Raising a lower bound a few operators at a time: one As–N σ bond and one N–H σ bond of the molecule N[AsH]O with its N–As bond stretched to 2.95 Å, with one electron removed

The molecule AsH₄NO (SMILES N[AsH]O), with its N–As bond stretched from 1.84 to 2.95 Å. Bond lengths in Å: N–H5 1.01. We keep 4 electrons in 4 atom-centred combinations of RHF/def2-SVP orbitals, and freeze the other 48. They are 1 = sp(N→H5), 2 = s(H5), 3 = sp(N→As), 4 = p(As→N).

Let a_p and b_p remove an up and a down electron from orbital p, and E_pq = a_p†a_q + b_p†b_q. Then H = Σ h_pq E_pq + ½ Σ (pq|rs) (E_pq E_rs − δ_qr E_ps) is defined by these rounded integrals, with h_pq = h_qp and (pq|rs) = (qp|rs) = (rs|pq). Any others are set to zero. That can drop small repulsion integrals. With that and the rounding, this H is only a model of the active space. Energies are in millihartree.
h11 = −2112, h22 = −1498, h33 = −1846, h44 = −916, h12 = −461, h13 = −115, h14 = −9, h23 = −31, h24 = −19, h34 = −75
(11|11) = 946, (11|22) = 530, (11|33) = 661, (11|44) = 203, (22|22) = 780, (22|33) = 385, (22|44) = 166, (33|33) = 681, (33|44) = 237, (44|44) = 392
(12|12) = 18, (13|13) = 62, (23|23) = 7, (34|34) = 7
(11|12) = 6, (11|13) = 15, (11|14) = 6, (11|23) = 3, (11|24) = −2, (11|34) = −12, (22|12) = 34, (22|13) = 8, (22|14) = 4, (22|23) = −19, (22|24) = −7, (22|34) = 3, (33|12) = −12, (33|13) = 28, (33|23) = 15, (44|13) = 7, (44|23) = 8, (44|34) = 3
(12|13) = 3, (12|23) = −3, (12|34) = 2, (13|14) = −4, (13|23) = 2, (13|34) = 3

Here we take one electron away, and keep the same orbitals and geometry.

E₀ is the lowest energy of this finite-basis H for N↑ = 2 up and N↓ = 1 down electrons. Write u_p = a_p†a_p and d_p = b_p†b_p for the occupations. ⟨H⟩ is linear in the moments, the expectation values of normal-ordered products, which make up the reduced density matrices (RDMs). As H is real, we can take the state to be real, so that a product and its adjoint have the same moment. Minimizing ⟨H⟩ over all values of the moments that meet a chosen set of necessary conditions is a semidefinite program, and gives a lower bound (the variational 2-RDM method, or bootstrap).

The N-representability conditions that we impose are:
- Sum rules: ⟨(N↑ − 2)X⟩ = ⟨(N↓ − 1)X⟩ = 0, where X is 1, a_p†a_q or b_p†b_q.
- Box bounds: a product of occupations has a moment between 0 and 1, and any other moment is within ±0.5.
- ⟨A†A⟩ ≥ 0 for each single operator A that is a product of one or two creators or annihilators.
- The square O†O has ⟨O†O⟩ ≥ 0 for every real combination O of the operators in a chosen basis, so that their moment matrix ⟨A†B⟩ is positive semidefinite. It has a block for each way of changing N↑ and N↓: a†a (with b†b and 1), a†b, b†a, aa, ba, bb, a†a†, a†b†, b†b†, a, b, a† and b†. Complete blocks give the P (pair), Q (hole pair) and G (particle–hole) conditions.

This H is small enough to diagonalize, so we do that first. To make a trial state, we take the main kets of the exact lowest state, and optimize and round their amplitudes. This trial state, which we don't normalize, gives an upper bound. In its kets, pq creates the singlet pair a_p†b_q† + a_q†b_p†, pp creates a_p†b_p†, and a lone p creates a_p†.
ψ = 200|11 3⟩ + 181|12 3⟩ + 109|22 3⟩ + 71|11 4⟩ + 52|12 4⟩ − 45|33 1⟩ − 41|33 2⟩ + 26|22 4⟩ − 15|34 1⟩ − 11|34 2⟩ + 8|13 2⟩ − 4|11 2⟩ − 4|33 4⟩ + 2|13 4⟩ + 2|23 4⟩ − 2|44 1⟩
Its energy is U ≈ −4731.479, and its correlation energy, counted from the determinant of its most occupied natural orbitals, is 16.0. The orbitals hold 1.23, 0.73, 0.94 and 0.09 electrons, each rounded separately. By the gap we mean U minus the lower bound, and by a gain or loss a rise or fall of the lower bound. We also solve with complete blocks beforehand, and use that bound and E₀ to judge our progress and decide when to stop.

We start with an empty basis. The bound is then −5896.

At each step we look for single operators or small groups that would rule out the current minimizer, and shortlist them, mainly by cheap estimates that use ψ. We try each candidate by solving again, and keep the one that raises the bound most per operator. Those that we show or work through are picked afterwards: the winner, and a sample that favours large gains and violations. Choices are made before rounding, and ties or very near ties are broken arbitrarily. Gains, losses and computed bounds follow from the rounded gaps, so a very small gain or loss shows as zero. Moments, matrix entries, weights and other diagnostics are each rounded from unrounded values, so they can disagree in the last digits, or show as zero when small. Numbers are computed in floating point unless they are called proved. Proved bounds are rounded outwards, and the windows between them come from the printed numbers, as do percentages. By the minimizer we mean the optimal moments, taken near their analytic centre if they aren't unique.

Step 1. The gap is 1165. We try 22 candidates, and show 4.
The off-diagonal moments that lower the minimizer's energy most, relative to ψ, are ⟨a1†a3⟩ = 0.5 (0.00 in ψ; coefficient −230 in ⟨H⟩, counting every term with this moment), ⟨b1†b3⟩ = 0.5 (0.14 in ψ; coefficient −230 in ⟨H⟩), ⟨b3†b4⟩ = 0.5 (0.01 in ψ; coefficient −150 in ⟨H⟩) and ⟨a1†b1†b3a3⟩ = −0.5 (0.00 in ψ; coefficient 124 in ⟨H⟩).
Gains from some candidates: b4†b3 and d4 → 69; a1†b1†, a1†b2†, a2†b1† and a2†b2† → 162; a1†b3†, a3†b1† and a3†b3† → 82; b3 and b4 → 69.
A larger group can help where its members can't. So when progress is slow, we may also add many of a block's operators at once, and repeatedly drop those that the certificate needs least. Of the groups along the way that are small enough for one step (never over 14) and keep over 15% of the gain that the pruning starts with, we take the one that gains most per operator. Blocks that are hardly violated or lack fewer than four operators are left out. A dash means that the operators added gain too little to be worth pruning, or that pruning left no such group.
block | lowest eigenvalue if complete | missing operators | gain from all | group left by pruning | its gain | per operator
a†a | −5.5 | 33 | 1163 | 1, a1†a2, a1†a3, a2†a1, u2, a3†a1, b1†b3, b2†b1, d2, b3†b4 | 649 | 65
a†b | −2.6 | 16 | 998 | a1†b1, a1†b2, a1†b3, a1†b4, a2†b1, a2†b2, a2†b3, a2†b4, a3†b1, a3†b2, a3†b3, a4†b1, a4†b2, a4†b3 | 695 | 50
b†a | −2.2 | 16 | 650 | b1†a1, b1†a2, b1†a3, b2†a1, b2†a2, b2†a3, b3†a1, b3†a2, b3†a3 | 303 | 34
aa | −1.1 | 6 | 211 | a2a1, a3a1, a4a1, a3a2, a4a2, a4a3 | 211 | 35
ba | −2.7 | 16 | 922 | b1a1, b2a1, b3a1, b4a1, b1a2, b2a2, b3a2, b4a2, b1a3, b2a3, b3a3, b1a4, b2a4, b3a4 | 707 | 51
bb | −1.6 | 6 | 50 | – | – | –
a†a† | −1.1 | 6 | 211 | a1†a2†, a1†a3†, a1†a4†, a2†a3†, a2†a4†, a3†a4† | 211 | 35
a†b† | −3.3 | 16 | 717 | a1†b1†, a1†b2†, a1†b3†, a2†b1†, a2†b2†, a3†b1†, a3†b3† | 338 | 48
b†b† | −2.3 | 6 | 149 | b1†b2†, b1†b3†, b1†b4†, b2†b3†, b2†b4†, b3†b4† | 149 | 25
a | −0.50 | 4 | 23 | – | – | –
b | −0.50 | 4 | 204 | b1, b2, b3, b4 | 204 | 51
a† | −1.1 | 4 | 79 | – | – | –
b† | −0.87 | 4 | 45 | – | – | –
We keep the constant, a1†a2, a1†a3, a2†a1, u2, a3†a1, b1†b3, b2†b1, d2 and b3†b4.

The dual solution is a certificate: it writes ⟨H⟩ as the bound plus nonnegative terms, such as weighted squares. A term's slack is its value in ψ, so the slacks add up to the gap and show where the bound, or ψ, falls short. In a tight certificate, an operator's square can therefore have a large weight only if the operator nearly annihilates ψ. A certificate's split into squares isn't unique, so squares that we quote in different places can come from different splits.

Step 2. The gap is 516. We try 29 candidates, and show 13.
Terms with most slack, taking at most one from each block: 138(0.5 − ⟨a3†a4⟩) has 30; 60(0.5 − ⟨u2b2†b3⟩) has 28.
(a) The minimizer has ⟨d3a1†a3⟩ = −0.5 (0.00 in ψ; coefficient 56 in ⟨H⟩), ⟨d3b1†b2⟩ = 0.5 (0.00 in ψ; coefficient −28 in ⟨H⟩), ⟨u1⟩ = 0.59, ⟨d1⟩ = 0.49, ⟨d3⟩ = 0.16, ⟨u1u3⟩ = 0.38, ⟨d1d2⟩ = 0 and ⟨a1†b2†b1a3⟩ = 0.16. For O = d3 + 0.8 a3†a1 − 0.6 b2†b1,
⟨O†O⟩ = ⟨d3⟩ + 0.64[⟨u1⟩ − ⟨u1u3⟩] + 0.36[⟨d1⟩ − ⟨d1d2⟩] + 1.6⟨d3a1†a3⟩ − 1.2⟨d3b1†b2⟩ − 0.96⟨a1†b2†b1a3⟩ = 0.16 + 0.13 + 0.18 − 0.80 − 0.60 − 0.15 = −1.08, against 0.28 in ψ.
Adding d3 would constrain ⟨d3a1†a3⟩, ⟨d3a1†a2⟩ and ⟨d3b1†b2⟩, whose box-bound terms have slack 13 + 12 + 7 = 32. It gains 55.
(b) The minimizer has ⟨u3b1†b3⟩ = −0.5 (0.12 in ψ; coefficient 56 in ⟨H⟩), ⟨u3⟩ = 0.79, ⟨d1d3⟩ = 0 and ⟨b1†b3⟩ = 0.27. For O = b1†b3 + 0.8 u3 − 0.6,
⟨O†O⟩ = [⟨d3⟩ − ⟨d1d3⟩] + 0.64⟨u3⟩ + 0.36 + 1.6⟨u3b1†b3⟩ − 1.2⟨b1†b3⟩ − 0.96⟨u3⟩ = 0.16 + 0.51 + 0.36 − 0.80 − 0.32 − 0.76 = −0.85, against 0.13 in ψ.
Adding u3 would constrain ⟨u3b1†b3⟩, ⟨u3b1†b2⟩ and ⟨u3a1†a2⟩, whose box-bound terms have slack 16 + 3 + 2 = 21. It gains 38.
(c) The minimizer has ⟨d2b1†b4⟩ = −0.5 (0.00 in ψ; coefficient 8 in ⟨H⟩), ⟨b1†b4⟩ = 0.5 (0.04 in ψ; coefficient −18 in ⟨H⟩), ⟨d4⟩ = 0.01 and ⟨d2d4⟩ = 0. For O = b2†b4 − 0.8 b2†b1,
⟨O†O⟩ = [⟨d4⟩ − ⟨d2d4⟩] + 0.64[⟨d1⟩ − ⟨d1d2⟩] − 1.6[⟨b1†b4⟩ − ⟨d2b1†b4⟩] = 0.01 + 0.31 − 1.60 = −1.28, against 0.32 in ψ.
Adding b2†b4 would constrain ⟨b2†b4⟩, ⟨u2b2†b4⟩, ⟨d4b2†b3⟩, ⟨d2b1†b4⟩ and ⟨b1†b4†b3b2⟩, whose box-bound terms have slack 18 + 7 + 4 + 4 + 2 = 35. It gains 39.
Gains from other candidates: a4†a1 → 25; u4 → 47; b1†b2 → 19; b1†b4 → 22; b2†b3 → 55; b3†b1 → 14; b3†b2 → 29; d4 → 27; a2†b2 and a3†b2 → 20; b2a2 and b3a2 → 28.
We keep d3, which counts the down electrons in sp(N→As). The new certificate has d3 in the square of u2 + 0.72 b3†b4 + 0.56 a1†a2 − 0.29 d3 + …, with weight 282.

Step 3. The gap is 461. We try 28 candidates.
Off the diagonal, the energy is lowered most by ⟨u3b1†b3⟩ = −0.5 (0.12 in ψ; coefficient 56 in ⟨H⟩), ⟨a3†a4⟩ = 0.5 (0.28 in ψ; coefficient −150 in ⟨H⟩) and ⟨a1†a3⟩ = 0.13 (0.00 in ψ; coefficient −230 in ⟨H⟩).
As a check, we then solve for each operator not yet in block a†a, with these gains: u1 → 49; a1†a4 → 16; a2†a3 → 40; a2†a4 → 16; a3†a2 → 43; u3 → 32; a3†a4 → 28; a4†a1 → 26; a4†a2 → 5; a4†a3 → 26; u4 → 43; d1 → 13; b1†b2 → 24; b1†b4 → 19; b2†b3 → 41; b2†b4 → 43; b3†b1 → 10; b3†b2 → 35; b4†b1 → 14; b4†b2 → 7; b4†b3 → 9; d4 → 13.
The best of these is also the best of our candidates. We keep u1, which counts the up electrons in sp(N→H5).

Step 4. The gap is 412. We try 27 candidates, and show 14.
(a) The minimizer has ⟨u4b1†b3⟩ = 0.5 (0.01 in ψ; coefficient 14 in ⟨H⟩), ⟨u4d1⟩ = 0.01 and ⟨u4d3⟩ = 0. For O = b1a4 − b3a4,
⟨O†O⟩ = ⟨u4d1⟩ + ⟨u4d3⟩ − 2⟨u4b1†b3⟩ = 0.01 + 0.00 − 1.00 = −0.99, against 0.03 in ψ.
Adding b1a4 and b3a4 would constrain ⟨u4b1†b3⟩, whose box-bound term has slack 20. They gain 20.
(b) The minimizer has ⟨a1†b2†b3a3⟩ = −0.5 (0.00 in ψ; coefficient 4 in ⟨H⟩), ⟨u1⟩ = 0.62, ⟨d3⟩ = 0.03, ⟨u1u3⟩ = 0.62 and ⟨d2d3⟩ = 0. For O = a3†a1 + b2†b3,
⟨O†O⟩ = [⟨u1⟩ − ⟨u1u3⟩] + [⟨d3⟩ − ⟨d2d3⟩] + 2⟨a1†b2†b3a3⟩ = 0.00 + 0.03 − 1.00 = −0.97, against 0.09 in ψ.
Adding b2†b3 would constrain ⟨u2b2†b3⟩, ⟨b2†b3⟩, ⟨u1b2†b3⟩, ⟨a1†b3†b2a2⟩ and 3 more, whose box-bound terms have slack 28 + 7 + 7 + 3 + 7 = 52. It gains 51.
(c) The minimizer has ⟨d3b2†b4⟩ = −0.5 (0.00 in ψ; coefficient 0 in ⟨H⟩), ⟨b2†b4⟩ = 0.5 (0.03 in ψ; coefficient −38 in ⟨H⟩), ⟨d2⟩ = 0.38, ⟨d4⟩ = 0.00 and ⟨d3d4⟩ = 0. For O = b3†b4 − 0.8 b3†b2,
⟨O†O⟩ = [⟨d4⟩ − ⟨d3d4⟩] + 0.64[⟨d2⟩ − ⟨d2d3⟩] − 1.6[⟨b2†b4⟩ − ⟨d3b2†b4⟩] = 0.00 + 0.24 − 1.60 = −1.36, against 0.19 in ψ.
Adding b3†b2 would constrain ⟨u2b2†b3⟩, ⟨b2†b4⟩, ⟨b2†b3⟩, ⟨u1b2†b3⟩ and 5 more, whose box-bound terms have slack 28 + 18 + 7 + 7 + 10 = 70. It gains 47.
Gains from other candidates: a2†a3 → 38; a3†a2 → 41; u3 → 26; a3†a4 → 38; a4†a3 → 23; b1†b4 → 25; b2†b4 → 45; b3†b1 → 10; a2†b2 and a3†b2 → 26; b1†a4 and b3†a4 → 20; b2a2 and b3a2 → 32.
We keep b2†b3, which moves an electron from sp(N→As) to s(H5). To see why b2†b3 and d2 go together, note that b2†b3|33 1⟩ = −d2|12 3⟩. These kets have amplitudes −45 and 181 in ψ, so they cancel in b2†b3 − 0.25 d2. Its square averages to 0.0025 in ψ, against 0.033 for b2†b3 alone. The new certificate has b2†b3 in the square of b2†b3 − 0.49 b3†b4 − 0.41 u2 − 0.3 d2 + …, with weight 84.

Step 5. The gap is 361. We try 25 candidates, and show 9.
Terms with most slack: 138(0.5 − ⟨a3†a4⟩) has 30; 49(0.5 − ⟨d2a2†a3⟩) has 24; 42(0.5 − ⟨u4b1†b3⟩) has 20.
(a) The minimizer has ⟨a3†b4†b3a4⟩ = −0.5 (0.00 in ψ; coefficient 14 in ⟨H⟩), ⟨d3a3†a4⟩ = 0.5 (0.01 in ψ; coefficient 0 in ⟨H⟩), ⟨u4⟩ = 0.00, ⟨d3⟩ = 0.04, ⟨d4⟩ = 0.00, ⟨u3u4⟩ = 0.00, ⟨d3d4⟩ = 0 and ⟨b3†b4⟩ = 0.01. For O = a3†a4 − 0.7 d3 + 0.7 b3†b4,
⟨O†O⟩ = [⟨u4⟩ − ⟨u3u4⟩] + 0.49⟨d3⟩ + 0.49[⟨d4⟩ − ⟨d3d4⟩] − 1.4⟨d3a3†a4⟩ + 1.4⟨a3†b4†b3a4⟩ − 0.98⟨b3†b4⟩ = 0.00 + 0.02 + 0.00 − 0.70 − 0.70 − 0.01 = −1.39, against 0.09 in ψ.
Adding a3†a4 would constrain ⟨a3†a4⟩, ⟨u3a1†a4⟩, ⟨a3†b4†b3a4⟩, ⟨u1a3†a4⟩ and 6 more, whose box-bound terms have slack 30 + 7 + 7 + 7 + 15 = 66. It gains 38.
(b) The minimizer has ⟨d2a2†a3⟩ = 0.5 (0.00 in ψ; coefficient −38 in ⟨H⟩), ⟨d2⟩ = 0.37, ⟨u2d2⟩ = 0.05 and ⟨u3d2⟩ = 0.37. For O = a3†b2 + 0.7 a2†b2,
⟨O†O⟩ = [⟨d2⟩ − ⟨u3d2⟩] + 0.49[⟨d2⟩ − ⟨u2d2⟩] − 1.4⟨d2a2†a3⟩ = 0.00 + 0.16 − 0.70 = −0.54, against 0.16 in ψ.
Adding a2†b2 and a3†b2 would constrain ⟨d2a2†a3⟩, whose box-bound term has slack 24. They gain 26.
(c) The minimizer has ⟨a1†b1†b4a3⟩ = 0.5 (0.00 in ψ; coefficient −8 in ⟨H⟩), ⟨u1⟩ = 0.62, ⟨u1u3⟩ = 0.62 and ⟨d1d4⟩ = 0. For O = a3†a1 − b1†b4,
⟨O†O⟩ = [⟨u1⟩ − ⟨u1u3⟩] + [⟨d4⟩ − ⟨d1d4⟩] − 2⟨a1†b1†b4a3⟩ = 0.00 + 0.00 − 1.00 = −1.00, against 0.06 in ψ.
Adding b1†b4 would constrain ⟨a1†b4†b1a3⟩, ⟨a1†b1†b4a3⟩, ⟨d2b1†b4⟩, ⟨d3b1†b4⟩ and 2 more, whose box-bound terms have slack 4 + 4 + 4 + 4 + 2 = 18. It gains 26.
Gains from other candidates: a2†a3 → 45; a3†a2 → 48; a4†a3 → 23; b2†b4 → 45; b1†a4 and b3†a4 → 21; b1a4 and b3a4 → 21.
We keep a3†a2, which moves an electron from s(H5) to sp(N→As).

Step 6. The gap is 313. We try 24 candidates, and show 8.
(a) The minimizer has ⟨d2b1†b4⟩ = −0.5 (0.00 in ψ; coefficient 8 in ⟨H⟩), ⟨b1†b4⟩ = 0.5 (0.04 in ψ; coefficient −18 in ⟨H⟩), ⟨d1⟩ = 0.58, ⟨d4⟩ = 0.00, ⟨d1d2⟩ = 0 and ⟨d2d4⟩ = 0. For O = b2†b4 − 0.8 b2†b1,
⟨O†O⟩ = [⟨d4⟩ − ⟨d2d4⟩] + 0.64[⟨d1⟩ − ⟨d1d2⟩] − 1.6[⟨b1†b4⟩ − ⟨d2b1†b4⟩] = 0.00 + 0.37 − 1.60 = −1.23, against 0.32 in ψ.
Adding b2†b4 would constrain ⟨b2†b4⟩, ⟨u2b2†b4⟩, ⟨d4b2†b3⟩, ⟨d2b1†b4⟩ and 4 more, whose box-bound terms have slack 18 + 7 + 4 + 4 + 5 = 38. It gains 45.
(b) The minimizer has ⟨u4b1†b3⟩ = 0.5 (0.01 in ψ; coefficient 14 in ⟨H⟩), ⟨u4d1⟩ = 0.00 and ⟨u4d3⟩ = 0. For O = b1a4 − b3a4,
⟨O†O⟩ = ⟨u4d1⟩ + ⟨u4d3⟩ − 2⟨u4b1†b3⟩ = 0.00 + 0.00 − 1.00 = −1.00, against 0.03 in ψ.
Adding b1a4 and b3a4 would constrain ⟨u4b1†b3⟩, whose box-bound term has slack 20. They gain 21.
(c) The minimizer has ⟨a1†a4†a3a2⟩ = −0.5 (0.14 in ψ; coefficient 4 in ⟨H⟩), ⟨u1⟩ = 0.62, ⟨u2⟩ = 0.38, ⟨u1u3⟩ = 0.62 and ⟨u2u4⟩ = 0.00. For O = a3†a1 − 0.7 a4†a2,
⟨O†O⟩ = [⟨u1⟩ − ⟨u1u3⟩] + 0.49[⟨u2⟩ − ⟨u2u4⟩] + 1.4⟨a1†a4†a3a2⟩ = 0.00 + 0.19 − 0.70 = −0.51, against 0.43 in ψ.
Adding a4†a2 would constrain ⟨a2†a4⟩, ⟨d2a2†a4⟩, ⟨a1†a4†a3a2⟩ and ⟨u1a2†a4⟩, whose box-bound terms have slack 19 + 7 + 3 + 2 = 31. It gains 6.
Gains from other candidates: a2†a3 → 12; a2†a4 → 30; a3†a4 → 40; d1 → 27; b2 and b4 → 17.
We keep b2†b4, which moves an electron from p(As→N) to s(H5). Note that b2†b4|34 1⟩ = −d2|12 3⟩. These kets have amplitudes −15 and 181 in ψ, so they cancel in b2†b4 − 0.083 d2. Its square averages to 0.00011 in ψ, against 0.0027 for b2†b4 alone. The new certificate has b2†b4 in the square of b2†b4 − 0.13 d2 − 0.04 b3†b4 + 0.03 + …, with weight 187, and its cross terms with b2†b4 supply all of the coefficient −38 of ⟨b2†b4⟩ in ⟨H⟩.

Step 7. The gap is 267.8. We try 23 candidates, and show 11.
(a) The minimizer has ⟨a1†b3†b1a4⟩ = 0.5 (0.00 in ψ; coefficient −8 in ⟨H⟩), ⟨u4⟩ = 0.00, ⟨d3⟩ = 0.05, ⟨u1u4⟩ = 0.00 and ⟨d1d3⟩ = 0. For O = a1†a4 − b1†b3,
⟨O†O⟩ = [⟨u4⟩ − ⟨u1u4⟩] + [⟨d3⟩ − ⟨d1d3⟩] − 2⟨a1†b3†b1a4⟩ = 0.00 + 0.05 − 1.00 = −0.95, against 0.07 in ψ.
Adding a1†a4 would constrain ⟨a3†a4⟩, ⟨a2†a4⟩, ⟨u1a3†a4⟩, ⟨a1†b3†b1a4⟩ and 3 more, whose box-bound terms have slack 30 + 19 + 7 + 4 + 7 = 67. It gains 15.6.
(b) The minimizer has ⟨a3†b4†b3a4⟩ = −0.5 (0.00 in ψ; coefficient 14 in ⟨H⟩), ⟨d3a3†a4⟩ = 0.5 (0.01 in ψ; coefficient 0 in ⟨H⟩), ⟨d4⟩ = 0.01, ⟨u3u4⟩ = 0, ⟨d3d4⟩ = 0 and ⟨b3†b4⟩ = 0.02. For O = a3†a4 − 0.7 d3 + 0.7 b3†b4,
⟨O†O⟩ = [⟨u4⟩ − ⟨u3u4⟩] + 0.49⟨d3⟩ + 0.49[⟨d4⟩ − ⟨d3d4⟩] − 1.4⟨d3a3†a4⟩ + 1.4⟨a3†b4†b3a4⟩ − 0.98⟨b3†b4⟩ = 0.00 + 0.02 + 0.00 − 0.70 − 0.70 − 0.02 = −1.40, against 0.09 in ψ.
Adding a3†a4 would constrain ⟨a3†a4⟩, ⟨a2†a4⟩, ⟨u3a1†a4⟩, ⟨a3†b4†b3a4⟩ and 7 more, whose box-bound terms have slack 30 + 19 + 7 + 7 + 22 = 85. It gains 39.9.
Gains from other candidates: a4†a1 and d1 → 54.0; a4†a2 → 6.6; a4†a3 → 23.2; d1 → 20.0; b1†b2 → 21.6; b1†b4 → 18.8; b1†a4 and b3†a4 → 21.0; b1a4 and b3a4 → 21.0; a2, a3 and a4 → 36.9.
We keep a3†a4, which moves an electron from p(As→N) to sp(N→As). Note that a3†a4|12 4⟩ = |12 3⟩. These kets have amplitudes 52 and 181 in ψ, so they cancel in a3†a4 − 0.29. Its square averages to 0.0094 in ψ, against 0.089 for a3†a4 alone. The new certificate has a3†a4 in the square of a3†a4 − 0.19 u1 + 0.14 b3†b4 − 0.46 + …, with weight 51, and its cross terms with a3†a4 supply all of the coefficient 14 of ⟨a3†b4†b3a4⟩ in ⟨H⟩.

Step 8. The gap is 227.9. We try 22 candidates, and show 10.
(a) The minimizer has ⟨u3b3†b4⟩ = 0.5 (0.01 in ψ; coefficient 0 in ⟨H⟩), ⟨u3⟩ = 0.74, ⟨u4⟩ = 0.27, ⟨d4⟩ = 0.01, ⟨u3u4⟩ = 0.00, ⟨d3d4⟩ = 0, ⟨a3†a4⟩ = 0.5 and ⟨a3†b4†b3a4⟩ = 0.01. For O = b3†b4 − 0.7 u3 + 0.6 a3†a4,
⟨O†O⟩ = [⟨d4⟩ − ⟨d3d4⟩] + 0.49⟨u3⟩ + 0.36[⟨u4⟩ − ⟨u3u4⟩] − 1.4⟨u3b3†b4⟩ + 1.2⟨a3†b4†b3a4⟩ − 0.84⟨a3†a4⟩ = 0.01 + 0.36 + 0.10 − 0.70 + 0.01 − 0.42 = −0.64, against 0.24 in ψ.
Adding u3 would constrain ⟨a3†a4⟩, ⟨u3b3†b4⟩ and ⟨u3b1†b2⟩, whose box-bound terms have slack 20 + 3 + 2 = 25. It gains 60.2.
(b) The minimizer has ⟨u3b1†b3⟩ = −0.37 (0.12 in ψ; coefficient 56 in ⟨H⟩), ⟨d1⟩ = 0.56, ⟨d3⟩ = 0.06, ⟨u3d1⟩ = 0.31, ⟨u3d3⟩ = 0.05 and ⟨b1†b3⟩ = 0.13. For O = a3†b3 − 0.8 a3†b1,
⟨O†O⟩ = [⟨d3⟩ − ⟨u3d3⟩] + 0.64[⟨d1⟩ − ⟨u3d1⟩] − 1.6[⟨b1†b3⟩ − ⟨u3b1†b3⟩] = 0.01 + 0.16 − 0.80 = −0.63, against 0.019 in ψ.
Adding a3†b1 and a3†b3 gains 17.1.
(c) The minimizer has ⟨d4a2†a3⟩ = −0.5 (0.00 in ψ; coefficient 16 in ⟨H⟩), ⟨u2⟩ = 0.37 and ⟨u2u3⟩ = 0.37. For O = a3†a2 + d4,
⟨O†O⟩ = [⟨u2⟩ − ⟨u2u3⟩] + ⟨d4⟩ + 2⟨d4a2†a3⟩ = 0.00 + 0.01 − 1.00 = −0.99, against 0.03 in ψ.
Adding d4 would constrain ⟨d4a1†a3⟩, ⟨d4a1†a2⟩ and ⟨d4a2†a3⟩, whose box-bound terms have slack 8 + 6 + 5 = 19. It gains 25.5.
Gains from other candidates: a2†a4 → 24.1; a4†a1 → 29.0; u4 → 60.2; d1 → 25.5; b1†b4 → 18.9; b1†a4 and b3†a4 → 16.9; b1a4 and b3a4 → 17.2.
We keep u3, which counts the up electrons in sp(N→As). The operator u3 − 3.2 a3†a4 takes an electron from the antibonding combination of sp(N→As) and p(As→N), φ3 − 3.2φ4 (where φ_p is orbital p), which holds only 0.002 up electrons. So its square averages to only 0.015 in ψ, against 0.91 for u3 alone. The new certificate has u3 in the square of a3†a4 + 0.81 a1†a2 + 0.71 u2 − 0.64 u3 + …, with weight 115, and its cross terms with u3 supply −146 of the coefficient −150 of ⟨a3†a4⟩ in ⟨H⟩.

Step 9. The gap is 167.7. We try 22 candidates, and show 11.
Terms with most slack: 38(0.5 − ⟨a2†a4⟩) has 19; the square of a1†a2 + 0.97 u2 + 0.87 b2†b1 − 0.8 u1 + … with weight 171 has 16.
(a) The minimizer has ⟨a2†a4⟩ = 0.5 (0.00 in ψ; coefficient −38 in ⟨H⟩), ⟨d2a2†a4⟩ = 0.5 (0.00 in ψ; coefficient −14 in ⟨H⟩), ⟨u2⟩ = 0.36, ⟨u4⟩ = 0.16, ⟨d2⟩ = 0.37, ⟨u2u4⟩ = 0.07 and ⟨u2d2⟩ = 0.05. For O = a2†a4 − 0.6 u2 − 0.6 d2,
⟨O†O⟩ = [⟨u4⟩ − ⟨u2u4⟩] + 0.36⟨u2⟩ + 0.36⟨d2⟩ − 1.2⟨a2†a4⟩ − 1.2⟨d2a2†a4⟩ + 0.72⟨u2d2⟩ = 0.09 + 0.13 + 0.13 − 0.60 − 0.60 + 0.04 = −0.81, against 0.40 in ψ.
Adding a2†a4 would constrain ⟨a2†a4⟩, ⟨a1†a4⟩ and ⟨d2a2†a4⟩, whose box-bound terms have slack 19 + 8 + 7 = 34. It gains 35.4.
(b) The minimizer has ⟨d4a1†a3⟩ = 0.5 (0.00 in ψ; coefficient 14 in ⟨H⟩), ⟨d4a2†a3⟩ = −0.5 (0.00 in ψ; coefficient 16 in ⟨H⟩), ⟨d4a1†a2⟩ = 0.5 (0.00 in ψ; coefficient 0 in ⟨H⟩), ⟨u1d4⟩ = 0.01, ⟨u2d4⟩ = 0 and ⟨u3d4⟩ = 0.01. For O = b4a1 − b4a2 − b4a3,
⟨O†O⟩ = ⟨u1d4⟩ + ⟨u2d4⟩ + ⟨u3d4⟩ − 2⟨d4a1†a2⟩ − 2⟨d4a1†a3⟩ + 2⟨d4a2†a3⟩ = 0.01 + 0.00 + 0.01 − 1.00 − 1.00 − 1.00 = −2.98, against less than 0.01 in ψ.
Adding b4a1, b4a2 and b4a3 would constrain ⟨d4a1†a3⟩, ⟨d4a1†a2⟩ and ⟨d4a2†a3⟩, whose box-bound terms have slack 8 + 6 + 5 = 19. They gain 18.9.
(c) The minimizer has ⟨a1†b1†b4a3⟩ = 0.5 (0.00 in ψ; coefficient −8 in ⟨H⟩), ⟨u1⟩ = 0.64, ⟨d4⟩ = 0.01, ⟨u1u3⟩ = 0.55 and ⟨d1d4⟩ = 0. For O = b1†b4 − 0.9 a3†a1,
⟨O†O⟩ = [⟨d4⟩ − ⟨d1d4⟩] + 0.81[⟨u1⟩ − ⟨u1u3⟩] − 1.8⟨a1†b1†b4a3⟩ = 0.01 + 0.07 − 0.90 = −0.82, against 0.053 in ψ.
Adding b1†b4 would constrain ⟨u1b1†b4⟩, ⟨a1†b4†b1a3⟩, ⟨a1†b1†b4a3⟩, ⟨u2b1†b4⟩ and ⟨u3b1†b4⟩, whose box-bound terms have slack 5 + 4 + 4 + 3 + 1 = 17. It gains 18.7.
Gains from other candidates: a1†a4 → 31.8; a4†a2 → 27.6; d1 → 29.3; b3†b2 → 8.1; b4†b1 → 15.9; d4 → 29.3; a3a2 and a4a3 → 16.7; a1†a2† and a1†a4† → 16.7.
We keep a2†a4, which moves an electron from p(As→N) to s(H5). Note that a2†a4|11 4⟩ = −a1†a3|12 3⟩. These kets have amplitudes 71 and 181 in ψ, so they cancel in a2†a4 + 0.39 a1†a3. Its square averages to 0.0010 in ψ, against 0.062 for a2†a4 alone. The new certificate has a2†a4 in the square of a3†a4 − 0.93 u1 + 0.87 a2†a4 + 0.41 a1†a3 − 0.12 a2†a1 + 0.9 + …, with weight 78, and its cross terms with a2†a4 supply −16 of the coefficient −18 of ⟨a1†a4⟩ in ⟨H⟩.

In tables, O combines the new operators, and perhaps some already in the basis, so that its square has a negative average at the minimizer.

Steps 10 to 20, showing only what we keep:
step | gap | add | O | ⟨O†O⟩ | in ψ | gain
10 | 132.3 | d1 | a3†a1 − a3†a2 + 0.9 d1 | −1.2 | 0.51 | 30.5
11 | 101.8 | b1†b2 | a3†a4 + 0.9 b1†b2 − 0.6 u3 | −1.1 | 0.18 | 32.0
12 | 69.8 | b1†b4 | b1†b4 − 0.9 a3†a1 | −0.83 | 0.053 | 18.7
13 | 51.1 | a4†a1 | a4†a1 − b1†b3 − d3 | −1.3 | 0.63 | 15.7
14 | 35.4 | a4†a3 | b3†b4 + 0.9 b1†b3 + 0.7 a4†a3 | −0.84 | 0.53 | 12.3
15 | 23.09 | a2†a3 | a2†a3 + b1†b3 + b2†b3 | −1.3 | 0.69 | 10.77
16 | 12.32 | b3†b1 | a3†a2 + 0.6 a4†a1 − 0.6 b3†b1 | −0.16 | 0.29 | 6.21
17 | 6.11 | a1†a4 | a1†a4 − b1†b3 | −0.26 | 0.068 | 2.58
18 | 3.53 | b3†b2 | a3†a2 + 0.9 b3†b2 − 0.7 a3†a1 − 0.7 b3†b1 | −0.12 | 0.012 | 0.91
19 | 2.620 | b4†b3 | a3†a4 + 0.6 b4†b3 − 0.3 u3 | −0.017 | 0.011 | 0.382
20 | 2.238 | a1†b1, a1†b2, a2†b2 | a1†b2 − 0.3 a1†b1 + 0.3 a2†b2 | −0.0080 | 0.00029 | 1.126

With 31 operators added, the bound is −4732.591 and the gap is 1.112. We stop here to keep the program small.

Gains from completing one block: a†a → 0.264; a†b → 0.744; b†a → 0.359; aa → 0.184; ba → 0.831; bb → 0.056; a†a† → 0.184; a†b† → 0.419; b†b† → 0.000.
Completing every block, which gives all of P, Q and G, would leave a gap of 0.081. Adding the T1 and T2 conditions as well, ⟨O†O + OO†⟩ ≥ 0 for every cubic O, would leave 0.055.

A cheaper search takes the candidate with the highest score per operator at each step, without trying the others. Let −v be the lowest eigenvalue that the candidate's block would have at the minimizer, and s the average in ψ of that eigenvector's square. From the same start, each score picks up to 13 operators, and stops sooner if it finds no candidate that fits. These are its picks, and the gap after each:
By the violation v: b1†b2†, b2†b3† and b2†b4† → 1127; b3†b4† → 1116; b1†b4† → 1071; b1†b3† → 1016; a1†b3†, a3†b1† and a3†b3† → 936; a1†b1† → 845; a4†b1† → 832; a2†b3† → 809; a2†b1† → 793.
By the relative violation v/(v + s): b2b1 and b3b1 → 1157; b4b1 → 1144; b3b2 → 1124; b4b2 → 1115; a1†b4 and a2†b4 → 1109; a3†b4 → 1101; a3†b3 → 1098; a3†b2 → 1084; a4†b4 → 1073; a4†b3 → 1063; a2†b3 → 1010.
By their product v²/(v + s): b1†b2†, b2†b3† and b2†b4† → 1127; b3†b4† → 1116; b1†b4† → 1071; b1†b3† → 1016; a1†b3†, a3†b1† and a3†b3† → 936; a1†b1† → 845; a2†b1† and a2†b3† → 806; a2†b2† → 734.
The search above, which also added many operators at once and pruned them, left 361 after 13 operators.

The sum-of-squares certificate for the conditions that we chose, rounded to rational numbers and verified in exact arithmetic, proves E₀ ≥ −4732.592. These are some of its main squares:
weight | operator | slack
525 | u2 + 0.69 a1†a2 + 0.36 d2 − 0.53 + … | 0.18
377 | d1 − 0.7 b1†b2 + 0.63 u1 − 0.88 + … | 0.10
361 | d2 + 0.54 b1†b2 − 0.51 b2†b1 − 0.61 + … | 0.12
249 | a1†b2 − 0.35 a1†b1 + 0.26 a2†b2 | 0.07
240 | b1†b3 + 0.44 d3 + 0.41 b2†b3 − 0.26 u1 + … | 0.16
188 | a3†a1 − 0.61 a1†a4 − 0.48 a3†a2 + 0.4 a1†a3 + … | 0.10
The operator d1 − 1.3 b1†b2 takes an electron from the antibonding combination of sp(N→H5) and s(H5), φ1 − 1.3φ2, which holds only 0.007 down electrons. So its square averages to only 0.020 in ψ, against 0.60 for d1 alone.

With the trial state, we have proved −4732.592 ≤ E₀ ≤ −4731.479, a window of 1.113, or 7.0% of ψ's correlation energy. Our earlier diagonalization gave E₀ ≈ −4731.535, so the lower bound is off by 1.057 and the upper by 0.056.